Handy–Bessis bounds for the potential 1/r inside a hard wall at r = 1 (three dimensions, ℓ = 2)

A particle in three dimensions has H = p² + V(r) inside a hard wall at r = 1, with V = 1/r and ħ = 2m = 1. Its angular momentum is ℓ = 2. Bound the lowest level of this sector, E₀.

Bounds, including derived ones, are rounded outwards (lower ones down, upper ones up). Widths and widening factors come from the printed numbers.

The reduced radial function u obeys −u″ + Uu = Eu, with U = 6r⁻² + r⁻¹, and vanishes at the origin like r³. The lowest state has no node, so μₜ = ∫rᵗ Gu dr, with G = r³, are the moments of a positive measure. For a test function Gh, (H − E)Gh = GR with
  R = −h″ − 6r⁻¹h′ + (r⁻¹ − E)h.
At E = E₀, ∫GRu dr = −σh(1), where σ = r³ |u′| at r = 1. Taking h = rᵗ gives
  −Eμₜ + μₜ₋₁ − t(t + 5)μₜ₋₂ + σ = 0
With μ₀ = 1, in terms of E and μ₁,
  σ = (−1 + 6E + Eμ₁)/7
  μ₋₁ = (1 + E − Eμ₁)/7

Their Hankel matrix must be positive, also when weighted by r⁻¹ − 1. Where that fails, some h has R > 0 and is not negative at a wall, which the integral above forbids at E₀. At E = 34,
  h = −r⁴ + 3.7r³ − 3.7r² − 0.17r + 1.1703
  h′ = −4r³ + 11.1r² − 7.4r − 0.17
  h″ = −12r² + 22.2r − 7.4
  R = 34r⁴ − 126.8r³ + 165.5r² − 86.72r + 11.8398 + 2.1903r⁻¹
R is positive for 0 < r < 1. As h > 0 too, the local energy E + R/h exceeds E, and E₀ > 34 (Barta).
At E = 35,
  h = r⁴ − 3.63r³ + 4.08r² − 1.006r − 0.44397
  h′ = 4r³ − 10.89r² + 8.16r − 1.006
  h″ = 12r² − 21.78r + 8.16
  R = −35r⁴ + 128.05r³ − 182.43r² + 126.41r − 42.58705 + 5.59203r⁻¹
R is positive for 0 < r < 1, with minimum 0.0011 at r ≈ 0.814. Here h(1) = 0.00003, and h changes sign just inside the wall. Kept only where h < 0, so that hR < 0, the test function is a trial state of energy below E, so E₀ < 35.
The table has the best bounds found as more moments are used, each with an exactly checked h. Diagonalization guides the search for E. The interval's width is relative to the first excitation energy in this sector, E₁ − E₀ ≈ 49.9.

moments up to | matrix size | E₀ | width | seconds
r² | 2 | ≥ 32.9 | — | 0.04
r⁴ | 3 | [34.2, 34.95] | 0.015 | 0.06
r⁶ | 4 | [34.8446, 34.862] | 3.5×10⁻⁴ | 0.07
r⁸ | 5 | [34.84709, 34.84736] | 5.4×10⁻⁶ | 0.07
r¹⁰ | 6 | [34.8473049, 34.8473083] | 6.8×10⁻⁸ | 0.08

With moments up to r⁴: leaving out the matrix weighted by r⁻¹ − 1 widens the interval to [34.2, 41], by a factor of 9.1.

E₀ is concave in the coefficient of r⁻¹ in V, with slope ⟨r⁻¹⟩. The same method gives E₀ ≥ 34.359126 at 0.7 and E₀ ≥ 35.334828 at 1.3. The chords to E₀ ≤ 34.8473083 at 1 put ⟨r⁻¹⟩ in [1.6250, 1.6273], and diagonalization gives 1.6262.

Let E* be the lowest level for ℓ = 3. With test functions r⁴ h,
  R = −h″ − 8r⁻¹h′ + (r⁻¹ − E)h
  −Eμₜ + μₜ₋₁ − t(t + 7)μₜ₋₂ + σ = 0
  σ = (−1 + 8E + Eμ₁)/9
  μ₋₁ = (1 + E − Eμ₁)/9
At E = 49.9,
  h = −r⁴ + 3.2r³ − 2.9r² + 0.02r + 0.6801
  h′ = −4r³ + 9.6r² − 5.8r + 0.02
  h″ = −12r² + 19.2r − 5.8
  R = 49.9r⁴ − 160.68r³ + 191.91r² − 99.898r + 18.28301 + 0.5201r⁻¹
R is positive for 0 < r < 1, with minimum 0.0010 at r ≈ 0.704. Also h > 0, so E* > 49.9.
At E = 50.7,
  h = r⁴ − 3.3r³ + 3.35r² − 0.664r − 0.38595
  h′ = 4r³ − 9.9r² + 6.7r − 0.664
  h″ = 12r² − 19.8r + 6.7
  R = −50.7r⁴ + 168.31r³ − 217.145r² + 136.0148r − 41.396335 + 4.92605r⁻¹
R is positive for 0 < r < 1, with minimum 0.0027 at r ≈ 0.748. Here h(1) = 0.00005, and h changes sign just inside the wall, so E* < 50.7.
Moments up to r¹⁰ put E* in [50.3454132, 50.3454193], and E* − E₀ in [15.4981049, 15.4981144].